Temple's bound with a proved gap for an 11-site piece of the triangular lattice in the Hubbard model

The sites, with one orbital each, lie on a triangular grid:

     1
   2   3
 4   5   6   7   8
           9  10
            11

The 18 nearest-neighbour bonds are 1–2–3, 4–5–6–7–8, 9–10–11, 1–3, 2–4, 2–5, 3–5, 3–6, 6–9, 7–9, 7–10, 8–10 and 9–11. The Hamiltonian is H = −t Σ hᵢⱼ + U Σ nᵢ↑nᵢ↓, where hᵢⱼ = Σσ (c†ᵢσ cⱼσ + h.c.) hops along a bond. Here t = 1 and U = 2, so energies are in units of t.

With seven electrons and total spin 3/2, this finite lattice model has 20,328 multiplets, with energies E₀ ≤ E₁ ≤ …. We bound E₀ from both sides, using only products of the Hamiltonian with vectors.

Bounds are rounded outwards: lower ones (including Temple's ρ) down, and upper ones (the mean energies) up. Differences and percentages come from the printed numbers.

Temple's inequality says that a state with mean energy m and variance σ² gives E₀ ≥ m − σ²/(ρ − m), provided that m < ρ ≤ E₁. It follows from ⟨(H − E₀)(H − ρ)⟩ ≥ 0. A Ritz value for E₁ is an upper bound, so it can't serve as ρ. But the repulsion is positive, so no level Eⱼ falls as U grows, and at U = 0 all are known. The one-electron levels are −3.5289, −2.9354, −0.8326, −0.6180 (twice), 0.4626, 1.3615, 1.4728, 1.6180 (twice) and 2. Listing their occupations from the lowest up, the free quartets begin:

level | occupations | energy
E₀ | 22111 | −14.9972
E₁–E₂ | 221101, 221011 | −13.9166
E₃ | 220111 | −13.7020
E₄–E₅ | 2211001, 2210101 | −13.0177

The free E₁ gives ρ = −13.917, but at U = 2 the best trial state has m = −13.550156, which is above it. So start from E₄ ≥ −13.018 and raise U in steps, with the start and the steps planned from the numerical low spectrum up to the final U. Eⱼ ≥ x means that at most j levels lie below x, so finding i of them in a window under x leaves at most j − i below the window, there and at all larger U. Residuals verify each value to 10⁻⁴ (0.2 s in all, without the planning).

U | known | eigenvalues found below that | conclusion
0.8 | E₄ ≥ −13.018 | −13.0565 | E₃ ≥ −13.057
1 | E₃ ≥ −13.057 | −13.0887, −13.0887 | E₁ ≥ −13.089

So ρ = −13.089 is valid at U = 2, whereas such a chain from E₃ is estimated to end near −13.74. The trial states are Lanczos vectors grown from the free ground quartet, which has Σ⟨nᵢ↑nᵢ↓⟩ = 4×0.0518 + 2×0.0952 + 4×0.0927 + 0.0873 = 0.8557, and so m ≈ −14.9972 + 2×0.8557. The tridiagonal matrix begins with −13.29, −5.50, −3.41, −0.77, −3.22 on its diagonal and 1.38, 2.54, 4.87, 5.54 beside it. Lehmann's bound is Temple's for the vector of the same Krylov space that makes it highest. Widths are shares of the 0.265 that m gains in all.

Lanczos steps | m ≥ E₀ | σ² | ρ − m | Temple | width | Lehmann | width
0 | −13.285 | 1.90 | 0.196 | −23.0 | 3666% | −23.0 | 3666%
1 | −13.522 | 0.184 | 0.433 | −13.95 | 162% | −13.92 | 150%
2 | −13.542 | 0.0495 | 0.453 | −13.66 | 45% | −13.627 | 32%
3 | −13.547 | 0.0144 | 0.458 | −13.579 | 12% | −13.570 | 8.7%
4 | −13.5491 | 0.00694 | 0.4601 | −13.565 | 6.0% | −13.5579 | 3.3%
6 | −13.55009 | 0.000505 | 0.46109 | −13.5512 | 0.42% | −13.55085 | 0.29%
8 | −13.550151 | 0.000034 | 0.461151 | −13.550225 | 0.028% | −13.550204 | 0.020%
10 | −13.550156 | 0.0000028 | 0.461156 | −13.550163 | 0.0026% | −13.550161 | 0.0019%

Taking E₀ ≈ −13.550156, after one step the upper bound is off by 0.028 and Temple's by 0.40. The inequality allows the admixed states to sit at ρ, 0.461 above E₀, while their typical excitation energy σ²/(m − E₀) is 0.184/0.028 ≈ 6.6. The numerical E₁ ≈ −12.404 in place of ρ would narrow Temple's last bracket by a factor of 2.49. Temple's last bound is −13.550163, and Lehmann's best gives −13.550161 ≤ E₀ ≤ −13.550156. This quartet is nondegenerate, with the next at least 0.461156 higher.